²⁹Mg in Elliott's model with spin–orbit coupling: Casimir bounds

²⁹Mg is modelled as four protons and nine neutrons in the sd shell, a finite basis of six oscillator orbitals, outside ¹⁶O. In MeV,
H = −0.05 Q·Q − 2 Σl·s,
where Q = Σ √(16π/5) r²Y₂ is Elliott's quadrupole operator within the shell (oscillator length 1), and Σl·s is the spin–orbit coupling. Bound the ground-state energy E.

Bounds are rounded outwards (lower ones down, upper ones up). Gaps come from the printed numbers.

E is at least the sum of the terms' separate minima, which group theory bounds. Q·Q = 4C − 3L(L + 1) ≤ 4C, with the SU(3) Casimir C = λ² + μ² + λμ + 3λ + 3μ. The orbital symmetry is a Young diagram of 13 boxes, with at most four columns (for the four spin–isospin states), the first two holding at least 9. Its greatest C comes from giving its rows to orbitals (n_z, n_x, n_y) in an extreme order, with λ = Σ(n_z − n_x) and μ = Σ(n_x − n_y). For [4 4 2 2 1],
4·(2,0,0) + 4·(1,1,0) + 2·(1,0,1) + 2·(0,2,0) + (0,1,1) = (14, 9, 3), so (λ, μ) = (5, 6) and C = 124.
The best eight of the twelve diagrams are:
diagram | quanta | (λ, μ) | C | −0.2 C
[4 4 2 2 1] | (14, 9, 3) | (5, 6) | 124 | −24.8
[4 3 3 2 1] | 4·(2,0,0) + 3·(1,1,0) + 3·(0,2,0) + 2·(1,0,1) + (0,1,1) = (13, 10, 3) | (3, 7) | 109 | −21.8
[4 4 2 1 1 1] | 4·(2,0,0) + 4·(1,1,0) + 2·(1,0,1) + (0,2,0) + (0,1,1) + (0,0,2) = (14, 7, 5) | (7, 2) | 94 | −18.8
[4 3 3 1 1 1] | 4·(2,0,0) + 3·(1,1,0) + 3·(1,0,1) + (0,2,0) + (0,1,1) + (0,0,2) = (14, 6, 6) | (8, 0) | 88 | −17.6
[4 3 2 2 2] | 4·(2,0,0) + 3·(1,1,0) + 2·(1,0,1) + 2·(0,2,0) + 2·(0,1,1) = (13, 9, 4) | (4, 5) | 88 | −17.6
[3 3 3 3 1] | 3·(2,0,0) + 3·(1,1,0) + 3·(1,0,1) + 3·(0,2,0) + (0,1,1) = (12, 10, 4) | (2, 6) | 76 | −15.2
[4 3 2 2 1 1] | 4·(2,0,0) + 3·(1,1,0) + 2·(1,0,1) + 2·(0,2,0) + (0,1,1) + (0,0,2) = (13, 8, 5) | (5, 3) | 73 | −14.6
[3 3 3 2 2] | 3·(2,0,0) + 3·(1,1,0) + 3·(0,2,0) + 2·(1,0,1) + 2·(0,1,1) = (11, 11, 4) | (0, 7) | 70 | −14

Next, l·s is 1 in d5/2, 0 in s1/2 and −3/2 in d3/2. Filling in that order with protons and with neutrons, Σl·s ≤ [4·1] + [6·1 + 2·0 + 1·(−3/2)] = 17/2. Together, E ≥ −24.8 − 2·(17/2) = −41.8 MeV.

The density-matrix conditions DQG (⟨O†O⟩ ≥ 0 for O quadratic in the nucleon operators) and T1, T2 (⟨O†O + OO†⟩ ≥ 0 for cubic O), averaged over isospin with ⟨T²⟩ ≥ 35/4, treat the terms together. The caps Q·Q ≤ 496 and Σl·s ≤ 17/2 can be added to them. Gaps to the best upper bound are shares of the quadrupole energy's cap, 24.8 MeV, and the relaxations' means are uncertified.
method | bound | gap | ⟨Q·Q⟩ | ⟨Σl·s⟩ | time
separate minima | ≥ −41.80 | 47% | – | – | –
DQG | ≥ −44.69 | 58% | 827.38 | 1.66 | 70 ms
DQG, caps | ≥ −37.88 | 31% | 496.00 | 6.54 | 70 ms
DQG, T1, T2 | ≥ −34.40 | 17% | 470.65 | 5.43 | 0.8 s
DQG, T1, T2, caps | ≥ −34.40 | 17% | 470.65 | 5.43 | 0.9 s
Hartree–Fock | ≤ −27.30 | – | 316.78 | 5.73 | 0.2 s
diagonalization | ≤ −30.22 | – | 393.51 | 5.28 | 1 s

The DQG optimum exceeds Q·Q's cap by 331.38. Adding one cap alone raises its bound to −37.88 for Q·Q, and the other changes nothing to these digits. With T1 and T2, the caps add nothing to these digits. In the best trial state, the terms fall short of their caps by 0.05·(496 − 393.51) ≈ 5.12 MeV (Q·Q) and 2·(8.5 − 5.28) ≈ 6.44 MeV (Σl·s). In all, −34.40 ≤ E ≤ −30.22 MeV, with the lower bound from the row for DQG, T1 and T2, whose own certificate isn't printed. Since no other term can pass its cap, the ground state has ⟨Q·Q⟩ ≥ (30.22 − 2·(17/2))/0.05 ≥ 264.